Quantum bond vibrations in a C₂₂H₁₆ skeleton with three seven-membered rings and one eight-membered ring

In a Su–Schrieffer–Heeger model without Coulomb terms, 22 π electrons in all, each of spin ½, move on 22 carbon atoms, bonded along 1–2–3–4–5–6–7–8–9–10–11–12–13–1, 3–22–21–20–19–5, 4–10, 7–18–17–16–15–14–8. The one-electron matrix h has −t on each of the 25 bonds, and each t is the coordinate of its own untruncated oscillator, with the potential (t − 1)²/κ and the quantum ω. In units of an unstrained bond's hopping, κ = 0.5 and ω = 0.05. Enclose the ground energy E, counted from the free oscillators' zero-point energy.

Bounds are rounded outwards (lower ones down, upper ones up), and both terms of a bond's energy are rounded so as to lower it. The tables' gaps come from the printed numbers.

At t = 1, det(x + h) = x²² − 25x²⁰ + 266x¹⁸ − 1577x¹⁶ − 6x¹⁵ + 5723x¹⁴ + 88x¹³ − 13135x¹² − 508x¹¹ + 18993x¹⁰ + 1460x⁹ − 16650x⁸ − 2164x⁷ + 8080x⁶ + 1528x⁵ − 1750x⁴ − 394x³ + 85x² + 8x − 1. The occupied Hückel levels are −2.455, −2.134, −1.860, −1.708, −1.514, −1.420, −1.371, −1.197, −0.706, −0.158, −0.088, which before rounding give −29.226. A Lewis structure that doubles 1–2, 3–4, 5–6, 7–18, 8–9, 10–11, 12–13, 14–15, 16–17, 19–20, 21–22, at t = 1.5, gives E ≤ −11·2.5 = −27.5.

At any geometry the electrons' energy is at least −tr|X|, with X = h − μ, and tr|X| ≤ tr(A + XA⁻¹X)/2 for every matrix A > 0. That is quadratic in the t's, so H lies above a set of softened harmonic oscillators. For μ = 0 and a diagonal A, each atom adds −A/2. A bond gains −ct², with c the mean of 1/A on its two atoms, and its ground energy is −c/(1 − κc) + (ω/2)(√(1 − κc) − 1).
A = 2, as in McClelland's bound, gives E ≥ −22·1 − 25(0.6667 + 0.0034) = −38.7525. Better, take A = 1.9 on the 16 atoms with two bonds and 2.3 on the six atoms with three bonds:
eleven bonds of type 2–2: c = 10/19, 1 − κc = 14/19, energy −0.7143 − 0.0036
ten bonds of type 2–3: c = 210/437, 1 − κc = 332/437, energy −0.6326 − 0.0033
four bonds of type 3–3: c = 10/23, 1 − κc = 18/23, energy −0.5556 − 0.0029
So E ≥ −(16·1.9 + 6·2.3)/2 − 11·0.7179 − 10·0.6359 − 4·0.5585 = −38.5899.

From above, relaxing the bonds to t = 1 + κp, with p the bond order, moves the levels to −3.12, −2.74, −2.43, −2.22, −1.98, −1.85, −1.76, −1.57, −0.96, −0.24, −0.14, at an elastic cost of 4.420. From the unrounded levels, that determinant gives E ≤ −33.619, and mixing in states with one phonon and one electron–hole pair gives E ≤ −33.659 (40 ms). The unrounded levels' HOMO–LUMO gap goes from 0.231 to 0.409. The tables give upper minus lower bound relative to the upper bound's gain over Hückel, here 4.433. The choice A = |X|, with μ at the Fermi level, makes the inequality exact at one geometry. At the relaxed one its diagonal is 1.70, 1.59, 1.96, 1.83, 1.99, 1.56, 1.98, 1.98, 1.56, 1.98, 1.58, 1.70, 1.62, 1.61, 1.71, 1.65, 1.71, 1.62, 1.64, 1.70, 1.69, 1.65. The first two rows are worked above, and the last bound is a separate certificate with a full matrix A.
A | E ≥ | gap
a number | −38.7525 | 115%
by number of bonds | −38.5899 | 111%
|X| with every t ≈ 1.29 | no bound: the oscillators are unstable | undefined
|X| at the relaxed geometry | no bound: the oscillators are unstable | undefined
optimized (60 ms) | −33.833 | 3.9%

The optimized A leaves frequencies of 0.37 to 0.88 times ω. Against the determinant it loses 0.214, 6.1% of that in the potential's minimum and 93.9% in zero-point energy, while the phonon admixture gains 0.040. Uncertified:
bonds | Hückel p | relaxed t | mean t in the lower bound
1–2 | 0.69 | 1.34 | 1.34
1–13 | 0.59 | 1.30 | 1.30
2–3 | 0.51 | 1.26 | 1.26
3–4 | 0.55 | 1.28 | 1.26
3–22 | 0.51 | 1.24 | 1.25
4–5 | 0.56 | 1.30 | 1.28
4–10 | 0.36 | 1.16 | 1.18
5–6 | 0.54 | 1.27 | 1.27
5–19 | 0.49 | 1.23 | 1.23
6–7 | 0.63 | 1.33 | 1.32
7–8 | 0.43 | 1.20 | 1.20
7–18 | 0.52 | 1.25 | 1.26
8–9 | 0.54 | 1.26 | 1.27
8–14 | 0.61 | 1.32 | 1.30
9–10 | 0.65 | 1.34 | 1.33
10–11 | 0.57 | 1.28 | 1.27
11–12 | 0.63 | 1.33 | 1.33
12–13 | 0.64 | 1.32 | 1.31
14–15 | 0.62 | 1.30 | 1.31
15–16 | 0.67 | 1.35 | 1.33
16–17 | 0.59 | 1.28 | 1.29
17–18 | 0.70 | 1.37 | 1.35
19–20 | 0.74 | 1.39 | 1.38
20–21 | 0.55 | 1.25 | 1.26
21–22 | 0.73 | 1.39 | 1.38

one change | range of relaxed t | E ≥, relaxed A | E ≥, optimized A | E ≤ | gap
ω = 0.03 | as above | unstable | −33.752 | −33.644 | 2.4%
ω = 0.3 | as above | unstable | −34.691 | −33.816 | 19%
ω = 0.5 | as above | unstable | −35.275 | −33.913 | 29%
ω = 1 | as above | unstable | −36.566 | −34.099 | 51%
κ = 0.1 | 1.03 to 1.07 | −30.152 | −30.151 | −30.110 | 4.6%
κ = 0.2 | 1.07 to 1.15 | −31.077 | −31.073 | −30.996 | 4.4%
κ = 0.3 | 1.10 to 1.23 | −32.000 | −31.993 | −31.883 | 4.1%
κ = 1.2 | 1.37 to 2.04 | unstable | −40.409 | −40.021 | 3.6%
κ = 1.5 | 1.44 to 2.34 | unstable | −43.340 | −42.883 | 3.3%